Quantum Max Cut on a graph with 5 vertices and 8 edges

On 5 qubits, hᵢⱼ = (1 − SWAPᵢⱼ)/2 projects on a singlet. Bound the top eigenvalue λ of Σ hᵢⱼ over the 8 edges 1–2, 1–4, 2–3, 2–4, 2–5, 3–4, 3–5, 4–5.

Bounds are rounded outwards (lower ones down, upper ones up). Percentages come from the printed bounds, and the share of λ that the matching achieves is rounded down.

Any state's score bounds λ from below. A maximum cut, {1,3,5} | {2,4}, misses 2–4, 3–5, and scores 6/2 as a product state. Singlets on the matching 2–5, 3–4 leave 1/4 on the other edges, and score 2 + 6/4 = 3.5.

From above, a star of d edges has Σh ≤ (d+1)/2, so the positive parts of 2⟨h⟩ − 1 form a fractional matching. Its dual, yᵢ + yⱼ ≥ 1 with y = 1/2 on every vertex, gives λ ≤ (8 + 2.5)/2 = 5.25.

Squares of Hermitian operators are nonnegative, and expand by h² = h and {hᵢⱼ, hᵢₖ} = (hᵢⱼ + hᵢₖ − hⱼₖ)/2. Images are under the 4 symmetries generated by (3 5) and (2 4).
  (2 − (h₁₂ + h₂₃ + h₂₄ + h₂₅))² = 4 − 1.5(h₁₂ + h₂₃ + h₂₄ + h₂₅) − 0.5(h₁₃ + h₁₄ + h₁₅ + h₃₄ + h₃₅ + h₄₅), weight 6, 2 images
  (3 − 2(h₁₂ + h₁₄ + h₂₄))² = 9 − 6(h₁₂ + h₁₄ + h₂₄), weight 1
  (3 − 2(h₂₃ + h₂₅ + h₃₅))² = 9 − 6(h₂₃ + h₂₅ + h₃₅), weight 1, 2 images
The weighted sum is ≥ 0, with constant 2×6×4 + 9 + 2×9 = 75. Dropping non-edges, each coefficient of −h should reach 18:
  1–2, 1–4: 6×1.5 + 6×0.5 + 6 = 18
  2–3, 2–5, 3–4, 4–5: 6×1.5 + 6×0.5 + 6 = 18
  2–4: 2×6×1.5 + 6 = 24
  3–5: 2×6×0.5 + 2×6 = 18
So λ ≤ 75/18 < 4.1667.

Diagonalization certifies 3.99999 ≤ λ ≤ 4.00001. Measured from the lower end, the stars are 31% off and these squares 4.2%. At level k of a hierarchy, a semidefinite program finds the best sum of squares of degree-k polynomials in Paulis or swaps:
  Pauli level 1 (5 moments): λ ≤ 5.0001, 25% off
  swap level 1 (11 moments): λ ≤ 4.0143, 0.36% off
  Pauli level 2 (11 moments): λ ≤ 4.00035, 0.0090% off
  swap level 2 (11 moments): λ ≤ 4.00001, <0.001% off

Uncertified ⟨h⟩ at swap level 1 (in brackets, the top eigenstate), for one edge of each symmetry class: 0.71 (0.67) on 1–2, 0.62 (0.67) on 2–3, 0.00 (0.00) on 2–4, 0.09 (0.00) on 3–5. The relaxation puts 4.059 on the 10 pairs within {1…5}, where a total spin ≥ 1/2 allows (5 − 1)(5 + 3)/8 = 4. That constraint alone gives 4.00001, closing over 99% of the gap.

Total spin 5/2 scores 0. For each lower total spin S, the top eigenvalue, and its bound from swap level 1 with ⟨hS²⟩ = S(S+1)⟨h⟩ imposed:
  S = 3/2, irrep [4,1], dimension 5 − 1 = 4: 2.5; bound 2.501
  S = 1/2, irrep [3,2], dimension 10 − 5 = 5: 4; bound 4.001
Only S = 1/2 has a bound reaching λ.

By the printed squares alone, the matching achieves 3.5/4.1667 ≥ 83.9% of λ.